Bounding H² instead of H: four Pauli strings on three qubits

Each site has a spin ½ with Pauli matrices X, Y, Z, and a string is a product of these. Enclose the lowest eigenvalue E₀ of
  (a) H = Y₃ + 3X₁X₂ − 3Y₂X₃ + 3Y₁X₂Z₃
  (b) H = −Y₃ + X₁X₂ − 3Y₂X₃ + 4Y₁X₂Z₃
  (c) H = 2Y₃ − 2X₁X₂ − Y₂X₃ − 2Y₁X₂Z₃
  (d) H = −2Y₃ + 3X₁X₂ + Y₂X₃ − 4Y₁X₂Z₃

Bounds are rounded outwards (lower ones down, upper ones up). Percentages come from the rounded numbers as printed.

(a) A sum Σ aP of mutually anticommuting strings squares to Σ a², so it is at least −√(Σ a²). Splitting the terms into such groups,
  3X₁X₂ − 3Y₂X₃ ≥ −√(9 + 9) = −3√2
  3Y₁X₂Z₃ + Y₃ ≥ −√(9 + 1) = −√10
and E₀ ≥ −3√2 − √10 ≥ −7.4050.

In H², only commuting pairs leave cross terms:
  2(Y₃)(3X₁X₂) = 6X₁X₂Y₃
  2(−3Y₂X₃)(3Y₁X₂Z₃) = 18Y₁Z₂Y₃
So H² = 28 + 6X₁X₂Y₃ + 18Y₁Z₂Y₃.

Grouping again,
  6X₁X₂Y₃ + 18Y₁Z₂Y₃ ≤ 24 (term by term)
Thus H² ≤ 52 and E₀ ≥ −2√13 ≥ −7.2112.

For an upper bound, take the state (unnormalized, with Z = 1 on ↑):
  5|↑↑↑⟩ + (4 − 3i)|↑↑↓⟩ + 5i|↑↓↑⟩ + (3 + 4i)|↑↓↓⟩ + (4 − 3i)|↓↑↑⟩ − 5|↓↑↓⟩ + (−3 − 4i)|↓↓↑⟩ + 5i|↓↓↓⟩ on sites 1, 2 and 3, with ⟨Y₃⟩ = ⟨X₁X₂⟩ = −3/5, ⟨Y₂X₃⟩ = 4/5, ⟨Y₁X₂Z₃⟩ = −4/5
This gives ⟨H⟩ = −3/5 + 3·(−3/5) − 3·(4/5) + 3·(−4/5) = −36/5 = −7.2.

Hence −7.2112 ≤ E₀ ≤ −7.2, a gap of 0.16% of the trial energy's depth below the spectrum's mean (at 0). Numerically (uncertified) E₀ ≈ −7.2111, so the upper bound has all of the slack, but for rounding.

(b) Grouping the terms,
  X₁X₂ − 3Y₂X₃ ≥ −√(1 + 9) = −√10
  4Y₁X₂Z₃ − Y₃ ≥ −√(16 + 1) = −√17
and E₀ ≥ −√10 − √17 ≥ −7.2854.

The cross terms are
  2(−Y₃)(X₁X₂) = −2X₁X₂Y₃
  2(−3Y₂X₃)(4Y₁X₂Z₃) = 24Y₁Z₂Y₃
So H² = 27 − 2X₁X₂Y₃ + 24Y₁Z₂Y₃.

Grouping again,
  −2X₁X₂Y₃ + 24Y₁Z₂Y₃ ≤ 26 (term by term)
Thus H² ≤ 53 and E₀ ≥ −√53 ≥ −7.2802.

For an upper bound, take the state:
  4|↑↑↑⟩ + (−4 + i)|↑↑↓⟩ − 4i|↑↓↑⟩ + (1 + 4i)|↑↓↓⟩ + (−4 + i)|↓↑↑⟩ − 4|↓↑↓⟩ + (−1 − 4i)|↓↓↑⟩ − 4i|↓↓↓⟩ on sites 1, 2 and 3, with ⟨Y₃⟩ = 8/33, ⟨X₁X₂⟩ = −8/33, ⟨Y₂X₃⟩ = 32/33, ⟨Y₁X₂Z₃⟩ = −32/33
This gives ⟨H⟩ = −8/33 − 8/33 − 3·(32/33) + 4·(−32/33) = −80/11 ≤ −7.2727.

Hence −7.2802 ≤ E₀ ≤ −7.2727, a gap of 0.10% of the trial energy's depth below the spectrum's mean (at 0). Numerically E₀ ≈ −7.28011, so the upper bound has all of the slack, but for rounding.

(c) Grouping the terms,
  −2X₁X₂ − Y₂X₃ ≥ −√(4 + 1) = −√5
  −2Y₁X₂Z₃ + 2Y₃ ≥ −√(4 + 4) = −2√2
and E₀ ≥ −2√2 − √5 ≥ −5.0645.

The cross terms are
  2(2Y₃)(−2X₁X₂) = −8X₁X₂Y₃
  2(−Y₂X₃)(−2Y₁X₂Z₃) = −4Y₁Z₂Y₃
So H² = 13 − 8X₁X₂Y₃ − 4Y₁Z₂Y₃.

Grouping again,
  −8X₁X₂Y₃ − 4Y₁Z₂Y₃ ≤ 12 (term by term)
Thus H² ≤ 25 and E₀ ≥ −5.

For an upper bound, take the state:
  5|↑↑↑⟩ + (3 − 4i)|↑↑↓⟩ + 5i|↑↓↑⟩ + (4 + 3i)|↑↓↓⟩ + (−3 + 4i)|↓↑↑⟩ + 5|↓↑↓⟩ + (4 + 3i)|↓↓↑⟩ − 5i|↓↓↓⟩ on sites 1, 2 and 3, with ⟨Y₃⟩ = −4/5, ⟨X₁X₂⟩ = 4/5, ⟨Y₂X₃⟩ = ⟨Y₁X₂Z₃⟩ = 3/5
This gives ⟨H⟩ = 2·(−4/5) − 2·(4/5) − 3/5 − 2·(3/5) = −5. The bounds meet, so E₀ = −5.

(d) Grouping the terms,
  3X₁X₂ − 4Y₁X₂Z₃ ≥ −√(9 + 16) = −5
  Y₂X₃ − 2Y₃ ≥ −√(1 + 4) = −√5
and E₀ ≥ −5 − √5 ≥ −7.2361.

The cross terms are
  2(−2Y₃)(3X₁X₂) = −12X₁X₂Y₃
  2(Y₂X₃)(−4Y₁X₂Z₃) = 8Y₁Z₂Y₃
So H² = 30 − 12X₁X₂Y₃ + 8Y₁Z₂Y₃.

Grouping again,
  −12X₁X₂Y₃ + 8Y₁Z₂Y₃ ≤ 20 (term by term)
Thus H² ≤ 50 and E₀ ≥ −5√2 ≥ −7.0711.

For an upper bound, take the state:
  3|↑↑↑⟩ + (2 + 2i)|↑↑↓⟩ − 3i|↑↓↑⟩ + (2 − 2i)|↑↓↓⟩ + (2 + 2i)|↓↑↑⟩ − 3|↓↑↓⟩ + (−2 + 2i)|↓↓↑⟩ − 3i|↓↓↓⟩ on sites 1, 2 and 3, with ⟨Y₃⟩ = ⟨Y₁X₂Z₃⟩ = 12/17, ⟨X₁X₂⟩ = ⟨Y₂X₃⟩ = −12/17
This gives ⟨H⟩ = −2·(12/17) + 3·(−12/17) − 12/17 − 4·(12/17) = −120/17 ≤ −7.0588.

Hence −7.0711 ≤ E₀ ≤ −7.0588, a gap of 0.17% of the trial energy's depth below the spectrum's mean (at 0). Numerically E₀ ≈ −7.07107, so the upper bound has all of the slack, but for rounding.